The first electron miniband of an InAs/InP superlattice with four layers in 11 nm

At zero in-plane momentum, an electron's envelope u(z) has H = −(d/dz) p (d/dz) + V, with p = (38.1/m) meV nm² for a relative mass m. These model layers repeat without end:

layer | material | d (nm) | V (meV) | m
1 | InP | 1.5 | 600 | 0.08
2 | InAs | 3.5 | 0 | 0.023
3 | InP | 2 | 600 | 0.08
4 | InAs | 4 | 0 | 0.023

Enclose miniband 1 for all Bloch vectors, in meV.

All bounds are rounded outwards (lower ones down, upper ones up). Widths, gaps and percentages come from the printed bounds.

A free (Neumann) cut lets u jump, so it can only lower the levels. A hard (Dirichlet) one forces u = 0, and can only raise them. Neither leaves any dependence on the Bloch vector. Cutting all four interfaces leaves boxes with levels V + p(jπ/d)², from j = 0 if free and j = 1 if hard. Here p ≈ 476.3, 1657, 476.3, 1657 and pπ²/d² ≈ 2089, 1335, 1175, 1022. Rounded outwards, the free levels start 0, 0 and the hard ones 1022, 1335.

Cutting through the middles of layers 1 and 3 leaves two wells.

between layers | lowest free levels ≥ | lowest hard levels ≤
1 and 3 | 159.9 | 295.7
3 and 1 | 141.9, 806.0 | 255.1, 1321.2

Sorted, these put miniband 1 in [141.9, 255.1] and miniband 2 above 159.9, which doesn't separate them.

Each level is certified by a count. A layer's solution with end values u and w gives ⟨H − E⟩ = a(u² + w²) − 2buw, where q = √(|E − V|/p), a = pq cot qd and b = pq/sin qd (hyperbolic if E < V). Adding these forms gives an exact Schur complement, a cyclic matrix in which neighbouring interfaces couple by −b (the last by +b if u is antiperiodic). So the levels below E number Σ ⌊qd/π⌋, over layers with E > V, plus that matrix's negative pivots (Wittrick–Williams).

By Floquet theory the bottom of miniband 1 is the first periodic level. At E = 149.6, with p and q unrounded in the later columns:

layer | E − V | q | qd | a | b
1 | −450.4 | 0.9725 | 1.459 | 516.094 | 227.705
2 | 149.6 | 0.3005 | 1.052 | 284.361 | 573.303
3 | −450.4 | 0.9725 | 1.945 | 482.480 | 135.217
4 | 149.6 | 0.3005 | 1.202 | 192.357 | 533.683

From the interface before layer 1, the diagonal is 708.451, 800.455, 766.841, 674.837 and the corner entry −533.683. These rounded entries have pivots 708, 727, 315, 0.11, of the same signs as the exact ones, so the count is 0 + 0 = 0 and the bottom is above 149.6.

The top of miniband 1 is the first antiperiodic level. At E = 185.2:

layer | E − V | q | qd | a | b
1 | −414.8 | 0.9333 | 1.400 | 502.03 | 233.43
2 | 185.2 | 0.3344 | 1.170 | 234.52 | 601.49
3 | −414.8 | 0.9333 | 1.867 | 466.25 | 140.85
4 | 185.2 | 0.3344 | 1.337 | 131.64 | 569.31

From the interface before layer 1, the diagonal is 633.67, 736.55, 700.77, 597.89 and the corner entry 569.31. These rounded entries have pivots 634, 651, 145, −0.66, of the same signs as the exact ones, so the count is 0 + 1 = 1 and the top is below 185.2.

Bisecting on the same count gives the levels for each choice of cut:

cut at | bottom ≥ | top ≤ | excess over the last row's width | time
every interface | 0 | 1022 | 2776% | –
every barrier | 141.9 | 255.1 | 219% | 0.2 s
middle of layer 1 only | 148.3 | 212.6 | 81% | 67 ms on average
middle of layer 2 only | 148.4 | 190.8 | 19% | –
middle of layer 3 only | 149.1 | 187.5 | 8.1% | –
middle of layer 4 only | 148.6 | 215.7 | 89% | –
no cut | 149.60 | 185.13 | – | 45 ms

The free cut in layer 1 loses about 1.3 at the bottom. Adding γu² just after it and subtracting γu² just before it changes nothing in the uncut crystal, but makes the bound 149.26 at γ = −25, 149.60 at γ = −51 and 148.18 at γ = −100 meV nm. These γ are chosen from the uncut crystal's edge state, as about half, once and twice its p(du/dz)/u ≈ −50.8 there.

With no cut, the bottom is also at most 149.61 and the top at least 185.12, so the width lies in [35.51, 35.53]. Miniband 2 starts in [221.80, 221.81], so the gap above lies in [36.67, 36.69].